An electron in a layer with a Coulomb-like wall potential and an electric field: local-energy bounds

In effective atomic units, H = −½ d²/dz² − 1/z − 5z acts in the 1D continuum region 0 < z < 2, with ψ = 0 on both walls. The electric force is 5, towards the right wall. Bound E, the lowest level, from both sides.

Bounds, including intermediate ones, are rounded outwards (lower ones down, upper ones up). Gaps and shortfalls come from the printed numbers.

The term −5z is at least −10. Removing the wall at z = 2 lowers every level, to the Coulomb level n = 1, so E ≥ −1²/(2·1²) − 10 = −10.50. A share 0.64 of the kinetic energy holds −1/z above its level n = 1, −0.5/0.64. The other 0.36 sees the empty cavity, whose lowest level exceeds 1.233, so E ≥ 0.36·1.233 − 0.5/0.64 − 10 ≥ −10.34. The tangent 1/z ≤ (1/8)/z² + 2 turns the empty cavity's Bessel order 1/2 into 0. That function's first positive zero exceeds 2.404, so E ≥ 2.404²/8 − 2 − 10 ≥ −11.28.

Put z = 2x and write ψ = f(x). On 0 < x < 1,
  Hf = [−x f″ − (4 + 80x²)f]/(8x).
The boundary conditions are f(0) = 0 and f(1) = 0. If f > 0 inside, E lies between the extremes of the local energy e = Hf/f (Barta). For e to stay finite, f needs f″(0) = −4f′(0) and f″(1) = 0.

For f = a₀ + a₁x + a₂x² + a₃x³ + a₄x⁴ that means a₀ = 0, 2a₁ + a₂ = 0, a₀ + a₁ + a₂ + a₃ + a₄ = 0 and a₂ + 3a₃ + 6a₄ = 0, so f = 3x − 6x² + 4x³ − x⁴ = x(1 − x)(3 − 3x + x²). Then e = (−61x + 60x² − 20x³)/(6 − 6x + 2x²), which is least at x = 1 and greatest at x = 0, so −10.5 ≤ E ≤ 0.

Degree 5 allows:
  f = x(1 − x)(1 − x + 3x² − 2x³) = x − 2x² + 4x³ − 5x⁴ + 2x⁵,
  f′ = 1 − 4x + 12x² − 20x³ + 10x⁴,
  f″ = −4 + 24x − 60x² + 40x³,
  8x·Hf = −16x² − 36x³ + 140x⁴ − 328x⁵ + 400x⁶ − 160x⁷,
  e = (−4 − 13x + 22x² − 60x³ + 40x⁴)/(2 − 2x + 6x² − 4x³).
Expand both polynomials in x^j(1 − x)^(4 − j):
j | numerator | denominator | ratio
0 | −4 | 2 | −2.00
1 | −29 | 6 | −4.83
2 | −41 | 12 | −3.42
3 | −71 | 10 | −7.10
4 | −15 | 2 | −7.50
The denominators are positive, so f has no other zero and e is a weighted mean of the ratios. Rows 4 and 0 prove −7.50 ≤ E ≤ −2.00.

Degree 9 does better:
  f = x(1 − x)(1 − x + 7x² − 7x³ + 12x⁴ − 6x⁵ − 8x⁶ + 5x⁷) = x − 2x² + 8x³ − 14x⁴ + 19x⁵ − 18x⁶ − 2x⁷ + 13x⁸ − 5x⁹,
  f′ = 1 − 4x + 24x² − 56x³ + 95x⁴ − 108x⁵ − 14x⁶ + 104x⁷ − 45x⁸,
  f″ = −4 + 48x − 168x² + 380x³ − 540x⁴ − 84x⁵ + 728x⁶ − 360x⁷,
  8x·Hf = −40x² + 56x³ − 164x⁴ − 176x⁵ + 1276x⁶ − 2240x⁷ + 1748x⁸ + 180x⁹ − 1040x¹⁰ + 400x¹¹,
  e = (−10 + 4x − 37x² − 81x³ + 238x⁴ − 322x⁵ + 115x⁶ + 160x⁷ − 100x⁸)/(2 − 2x + 14x² − 14x³ + 24x⁴ − 12x⁵ − 16x⁶ + 10x⁷).
Expand both polynomials in x^j(1 − x)^(8 − j):
j | numerator | denominator | ratio
0 | −10 | 2 | −5.000
1 | −76 | 14 | −5.429
2 | −289 | 56 | −5.161
3 | −779 | 140 | −5.564
4 | −1282 | 234 | −5.479
5 | −1340 | 266 | −5.038
6 | −984 | 176 | −5.591
7 | −303 | 54 | −5.611
8 | −33 | 6 | −5.500
Rows 7 and 0, rounded outwards, prove −5.612 ≤ E ≤ −5.000.

The next level is Δ ≈ 4.01 higher. Polynomials fitted to flatten e about a numerical solution's energy, checked exactly, give:
degree | lower | upper | gap/Δ | seconds
6 | −5.92 | −4.91 | 0.25 | 0.008
8 | −5.53 | −5.35 | 0.045 | 0.01
10 | −5.438 | −5.421 | 0.0042 | 0.01
12 | −5.42987 | −5.42937 | 1.2e-4 | 0.02
15 | −5.4296220 | −5.4296178 | 1.0e-6 | 0.03
18 | −5.429619909 | −5.429619886 | 5.7e-9 | 0.04

At E ≈ −5.430 the eigenfunction's series begins x − 2x² + 8.57x³ − 16.8x⁴ + 30.0x⁵, and f begins x − 2x² + 8x³ − 14x⁴ + 19x⁵. The printed f of degree 9 has ⟨z⟩ ≈ 1.229, against 1.239 for the eigenfunction (both uncertified). Its bounds are 0.15 Δ apart, while its mean energy is only 2.1e-4 Δ above E (from unrounded values). The comparison bounds fall short of the best upper bound by 1.3 Δ (free atom), 1.2 Δ (shared kinetic energy) and 1.5 Δ (inverse-square tangent).

The lowest level of H + gz is concave in g, with slope ⟨z⟩. Local-energy bounds put it above −5.30604 at g = 0.1, above −5.55375 at g = −0.1 and below −5.42961 at g = 0. The two chords give 1.2357 ≤ ⟨z⟩ ≤ 1.2414.